Free energy of a spin-1 Heisenberg cluster of seven sites

Quantum spins a, b, c, d, e, f, g of size 1 have H = ΣJ S·S′ = 3 (a·d + a·e + c·f + c·g + f·g) + b·c + b·d + b·e + b·f + b·g. With ħ and Boltzmann's constant 1, bound F = −T ln Z at T = 3.

Bounds are rounded outwards (lower ones down, upper ones up), and the gaps between them come from the printed numbers.

There are 3⁷ = 2187 states. With X = S(S + 1) = 2, the means mₙ of Hⁿ over them are m₁ = 0, m₂ = ΣJ²XX′/3 = (5×9×2² + 5×2²)/3 = 200/3 and, with four triangles, bcf, bcg, bfg and cfg, m₃ = (2/3)ΣΠ(JX) − ΣJ³XX′/6 = (2/3)(3×24 + 216) − 560/6 = 296/3. Exact integer traces give the next ones as 103664/9, 118600/3, 25278992/9, 130099928/9.

Adding angular momenta, 3 a·(d + e) ≥ −9, b·(c + d + e + f + g) ≥ −6 and 3 (c·f + c·g + f·g) ≥ −9, so H ≥ −24. Parallel spins give the ceiling 20.

Z/2187 is the mean over the spectrum of φ(x) = exp(−(1/3)x), whose derivatives alternate in sign. A Gauss, Radau or Lobatto rule replaces the spectrum by a few weighted nodes with the same first K moments. It fixes none, one or both of those two ends as nodes, and the others are the roots of an orthogonal polynomial. By Hermite's remainder it overestimates Z if it has a node at −24, and otherwise underestimates it.
K = 2: Radau gives (25/241) φ(−24) + (216/241) φ(25/9) ≈ 309.2 + 0.4, so F ≥ −40.277.
   Radau gives (6/7) φ(−10/3) + (1/7) φ(20) ≈ 2.60377 + 0.00018, so F ≤ −25.941.
K = 3: Lobatto gives 0.048165 φ(−24) + 0.8562 φ(−137/155) + 0.09564 φ(20) ≈ 143.58 + 1.15 + 0.0001, so F ≥ −37.996.
   Gauss, from the roots of 75x² − 111x − 5000, gives 0.54513 φ(−7.4584) + 0.4549 φ(8.938) ≈ 6.550 + 0.023, so F ≤ −28.719.
K = 4: Radau, from the roots of 15324x² − 92823x − 826757, gives 0.019051 φ(−24) + 0.64867 φ(−4.916) + 0.33228 φ(10.97) ≈ 56.79 + 3.34 + 0.01, so F ≥ −35.361.
   Radau, from the roots of 17085x² + 91620x − 749314, gives 0.36588 φ(−9.8260) + 0.5849 φ(4.463) + 0.04922 φ(20) ≈ 9.678 + 0.132 + 6×10⁻⁵, so F ≤ −29.921.
K = 5: Lobatto, from the roots of x² + 1.037x − 47.68, gives 0.0095669 φ(−24) + 0.47884 φ(−7.443) + 0.47361 φ(6.406) + 0.037981 φ(20) ≈ 28.52 + 5.72 + 0.06 + 5×10⁻⁵, so F ≥ −33.677.
   Gauss, from the roots of x³ − 2.2964x² − 169.37x + 54.424, gives 0.21932 φ(−12.088) + 0.6060 φ(0.3201) + 0.1747 φ(14.06) ≈ 12.331 + 0.545 + 0.002, so F ≤ −30.737.
K = 6: Radau, from the roots of x³ − 7.8057x² − 136.00x + 351.66, gives 0.004764 φ(−24) + 0.3219 φ(−9.779) + 0.5434 φ(2.362) + 0.1299 φ(15.22) ≈ 14.20 + 8.38 + 0.25 + 0.0008, so F ≥ −32.456.
   Radau, from the roots of x³ + 6.73882x² − 120.923x − 341.841, gives 0.137325 φ(−13.7319) + 0.5463 φ(−2.596) + 0.2904 φ(9.589) + 0.02597 φ(20) ≈ 13.355 + 1.298 + 0.012 + 3×10⁻⁵, so F ≤ −31.127.

Twenty traces took 4 s. Gaps are relative to −T ln 2187 − F, which is 8.38 at the last row's midpoint, and some odd K are skipped.
K | F ≥ | F ≤ | gap
6 | −32.456 | −31.127 | 16%
7 | −31.845 | −31.318 | 6.3%
8 | −31.590 | −31.402 | 2.2%
9 | −31.492 | −31.433 | 0.70%
10 | −31.462 | −31.444 | 0.21%
12 | −31.4502 | −31.4489 | 0.016%
14 | −31.449354 | −31.449293 | 0.00073%
16 | −31.4493146 | −31.4493120 | 3.1×10⁻⁵%
For the lower bound at K = 6, the bond-by-bond floor −40 gives −37.679, and the floor −21.01 from a certified diagonalization gives −32.013.

The susceptibility has χT = tr M²e^(−H/T)/Z, with M = ΣSᶻ. The same rules bound that trace, on the spectrum weighted by M², and it is divided by the opposite bound on Z. The mean of M² over all states is ΣX/3 = 14/3, that of M²H is (2/9)ΣJXX′ = 160/9, and higher powers of H give 10040/27, 33872/9, 2088680/27, 9723760/9. With K = 12:
T | F ≥ | F ≤ | χT ≥ | χT ≤
12 | −94.914 | −94.913 | 3.406 | 3.407
6 | −51.042 | −51.041 | 2.554 | 2.555
3 | −31.451 | −31.448 | 1.610 | 1.613
3/2 | −24.10 | −23.91 | 0.76 | 1.07
3/4 | −23.20 | −21.12 | 0.02 | 16.94